A characteristic polynomial for a lattice exciton on a ring of seven sites

The bonds ⟨ij⟩ are 1–2, 1–7, 2–3, 3–4, 4–5, 5–6, 6–7. An electron hops with amplitude −t and a hole with −t′. They have energy U on the same site and V on bonded sites. Enclose the lowest eigenvalue E₀ for
  (a) t = 2; t′ = 3; U = −4; V = 0
  (b) t = 1; t′ = 2; U = −3; V = −2
  (c) t = 1; t′ = 4; U = −8; V = −1

Bounds are rounded outwards (lower ones down, upper ones up). Percentages come from the rounded numbers as printed.

(a) Let ψ depend on the particles' sites, in the order named. No off-diagonal element is positive, so by Perron–Frobenius some ground state is nonnegative and has every symmetry. Up to the site permutations (1 2 3 4 5 6 7) and (1 2)(3 7)(4 6), the amplitudes (with their weights) are ψ₁ on [1,1] (7), ψ₂ on [1,2] (14), ψ₃ on [1,3] (14), ψ₄ on [1,4] (14). The weight w counts the configurations that share an amplitude. H is symmetric for the squared norm Σ wψ², and ⟨H⟩ = Σ wψ(Hψ)/Σ wψ². On the amplitudes, H acts as
  (Hψ)₁ = −4ψ₁ − 10ψ₂
  (Hψ)₂ = −5ψ₁ − 5ψ₃
  (Hψ)₃ = −5ψ₂ − 5ψ₄
  (Hψ)₄ = −5ψ₃ − 5ψ₄
The sums of the principal minors, size by size, are −4 − 5 = −9; −50 + 20 − 25 − 25 = −80; 100 + 250 + 100 + 125 = 575; 750. So q(x) = det(x − H) = x⁴ + 9x³ − 80x² − 575x + 750.

Expand about a whole number just below the spectrum: q(−11 + u) = u⁴ − 35u³ + 349u² − 872u + 57. The roots u are real because H is Hermitian, and positive because the signs alternate. With cₖ the coefficient of uᵏ, Σ 1/u = −c₁/c₀ and Σ 1/u² = (c₁² − 2c₀c₂)/c₀², and each sum exceeds the term of the lowest root. Σ 1/u = 872/57 gives E₀ ≥ −10.9347 (Newton's step), and Σ 1/u² = (872² − 2·57·349)/57² gives E₀ ≥ −11 + 57/√720598 ≥ −10.9329. The quotient of the sums is a weighted mean of the roots, so E₀ ≤ −11 + 872·57/720598 ≤ −10.9310. The trial state ψ = (10, 7, 5, 4) has Hψ = (−110, −75, −55, −45) and ⟨H⟩ = (−7700 − 7350 − 3850 − 2520)/(700 + 686 + 350 + 224) = −153/14 ≤ −10.9285.

Hence −10.9329 ≤ E₀ ≤ −10.9310, a gap of 0.027% of the upper bound's depth below the best unsymmetrized configuration (at −4). Numerically (uncertified) E₀ ≈ −10.93284, so the upper bound has 97% of the slack.

(b) Now
  (Hψ)₁ = −3ψ₁ − 6ψ₂
  (Hψ)₂ = −3ψ₁ − 2ψ₂ − 3ψ₃
  (Hψ)₃ = −3ψ₂ − 3ψ₄
  (Hψ)₄ = −3ψ₃ − 3ψ₄
The minors add to −3 − 2 − 3 = −8; −12 + 9 − 9 + 6 − 9 = −15; 27 + 36 + 27 + 45 = 135; 27. So q(x) = x⁴ + 8x³ − 15x² − 135x + 27.

Now q(−8 + u) = u⁴ − 24u³ + 177u² − 407u + 147. Σ 1/u = 407/147 gives E₀ ≥ −7.6389, and Σ 1/u² = (407² − 2·147·177)/147² gives E₀ ≥ −8 + 147/√113611 ≥ −7.5639. Their quotient gives E₀ ≤ −8 + 407·147/113611 ≤ −7.4733. The trial state ψ = (8, 6, 3, 2) has Hψ = (−60, −45, −24, −15) and ⟨H⟩ = (−3360 − 3780 − 1008 − 420)/(448 + 504 + 126 + 56) = −68/9 ≤ −7.5555.

Hence −7.5639 ≤ E₀ ≤ −7.5555, a gap of 0.18% of the trial energy's depth below the best unsymmetrized configuration (at −3). Numerically E₀ ≈ −7.55932, so the lower bound has 55% of the slack.

(c) Now
  (Hψ)₁ = −8ψ₁ − 10ψ₂
  (Hψ)₂ = −5ψ₁ − ψ₂ − 5ψ₃
  (Hψ)₃ = −5ψ₂ − 5ψ₄
  (Hψ)₄ = −5ψ₃ − 5ψ₄
The minors add to −8 − 1 − 5 = −14; −42 + 40 − 25 + 5 − 25 = −47; 200 + 210 + 200 + 150 = 760; 50. So q(x) = x⁴ + 14x³ − 47x² − 760x + 50.

Now q(−14 + u) = u⁴ − 42u³ + 541u² − 2188u + 1478. Σ 1/u = 1094/739 gives E₀ ≥ −13.3245, and Σ 1/u² = (2188² − 2·1478·541)/1478² gives E₀ ≥ −14 + 1478/√3188148 ≥ −13.1723. Their quotient gives E₀ ≤ −14 + 2188·1478/3188148 ≤ −12.9856. The trial state ψ = (12, 6, 3, 2) has Hψ = (−156, −81, −40, −25) and ⟨H⟩ = (−13104 − 6804 − 1680 − 700)/(1008 + 504 + 126 + 56) = −1592/121 ≤ −13.1570.

Hence −13.1723 ≤ E₀ ≤ −13.1570, a gap of 0.30% of the trial energy's depth below the best unsymmetrized configuration (at −8). Numerically E₀ ≈ −13.1619, so the lower bound has 68% of the slack.